Ground-state bootstrap of three coupled Kerr oscillators

Bosonic modes a, b and c have, with no cut-off on the number of quanta,
  H = a†²a² − a†a + b†²b² − b†b + c†²c² − c†c − (a†b† + ab) − (a†c† + ac).
Bound its lowest eigenvalue E₀ on both sides.

Bounds, including derived ones, are rounded outwards (lower ones down, upper ones up). Widths and growth factors come from the printed numbers, and keep two significant digits.

H conserves a†a − b†b − c†c. Means are taken in a ground state, averaged over all phase rotations that fix H, (b, c) → (c, b) and complex conjugation, so they are real. The equations of motion are
  [a, H] = 2a†a² − a − b† − c†
  [b, H] = 2b†b² − a† − b
  [c, H] = 2c†c² − a† − c
Stationarity, ⟨[O, H]⟩ = 0, gives
  O = ab: 2⟨a†a²b⟩ + 2⟨b†ab²⟩ − ⟨a†a⟩ − 2⟨ab⟩ − ⟨b†b⟩ − ⟨c†b⟩ − 1 = 0
  O = ac: 2⟨a†a²c⟩ + 2⟨c†ac²⟩ − ⟨a†a⟩ − 2⟨ac⟩ − ⟨c†b⟩ − ⟨c†c⟩ − 1 = 0
No operator lowers the ground energy, so ⟨O†[H, O]⟩ ≥ 0:
  O = a: −2⟨a†²a²⟩ + ⟨a†a⟩ + ⟨ab⟩ + ⟨ac⟩ ≥ 0
  O = a†: 2⟨a†²a²⟩ + 3⟨a†a⟩ − ⟨ab⟩ − ⟨ac⟩ − 1 ≥ 0
  O = b: −2⟨b†²b²⟩ + ⟨ab⟩ + ⟨b†b⟩ ≥ 0
  O = b†: 2⟨b†²b²⟩ − ⟨ab⟩ + 3⟨b†b⟩ − 1 ≥ 0
  O = a†a: ⟨ab⟩ + ⟨ac⟩ ≥ 0
  O = a†b: 2⟨a†²b†a²b⟩ − 2⟨a†b†²ab²⟩ + ⟨a†a²b⟩ + 4⟨a†b†ab⟩ − ⟨b†ab²⟩ − ⟨b†abc⟩ − 2⟨b†²b²⟩ + 2⟨ab⟩ ≥ 0

By themselves, squares O†O with O above degree 2 add nothing, since their leading terms can't cancel. They count in the rows that impose both ⟨O†O⟩ ≥ 0 and ⟨O†[H, O]⟩ ≥ 0. The table has the least and greatest ⟨H⟩ that the constraints allow, for all O up to a degree, from exactly checked semidefinite duals. The width between them is relative to 2.55, the best upper bound's gain over the best coherent state, whose energy is about −4.186.

constraints | free moments | lower | upper | width | seconds
squares only | 17 | −6.826 | none | — | 0.07
both, degree 2 | 32 | −6.826 | −2.56 | 1.7 | 0.1
both, degree 3 | 76 | −6.784 | −5.53 | 0.49 | 0.7
both, degree 4 | 147 | −6.73217 | −6.59 | 0.056 | 6

A trial state with 18 oscillator states a mode gives E₀ ≤ −6.73133. With constraints left out at degree 4, each bound's distance from the opposite end of the best interval, [−6.73217, −6.73133], grows by the factor in brackets:

restriction | lower | upper
O above degree 2 only annihilates | −6.817 (×100) | −3.50 (×23)
O above degree 2 has at most one creation operator | −6.750 (×22) | −6.03 (×4.9)
no O above degree 2 mixes modes | −6.789 (×69) | −3.20 (×25)
⟨O†[H, O]⟩ ≥ 0 only to degree 3, stationarity kept | −6.73223 (×1.1) | −6.59 (×1.0)
⟨O†O⟩ only to degree 3 | −6.747 (×19) | −6.46 (×1.9)

With ⟨H⟩ at most the trial state's energy, the constraints bound other means, beside uncertified values.

mean of | certified at degree 4 | an optimum with squares only
a†a | [1.715, 1.727] | 1.72
b†b | [1.363, 1.376] | 1.43
a†²a² | [1.931, 1.958] | 1.87
a†b† + ab | [3.0640, 3.0673] | 3.08
a†b†ab | [2.7054, 2.7112] | 2.78

The best coherent state, rounded to a = 1.2, b = 1 and c = 1, gives E₀ ≤ −4.166. On the Fock states |1, 0, 2⟩, |1, 1, 1⟩, |2, 1, 2⟩, |2, 2, 1⟩, |3, 2, 2⟩,
  H = [−1, 0, −√2, 0, 0; 0, −3, −2, −2, 0; −√2, −2, −1, 0, −√6; 0, −2, 0, −1, −√6; 0, 0, −√6, −√6, 3],
and the vector (0.21, 1, 0.69, 0.63, 0.37) gives E₀ ≤ −5.6. The ratio ⟨a†²a²⟩/⟨a†a⟩² is in [0.647, 0.666], so the number distribution is narrower than Poisson's. The covariance of a†a and b†b is positive, in [0.329, 0.374].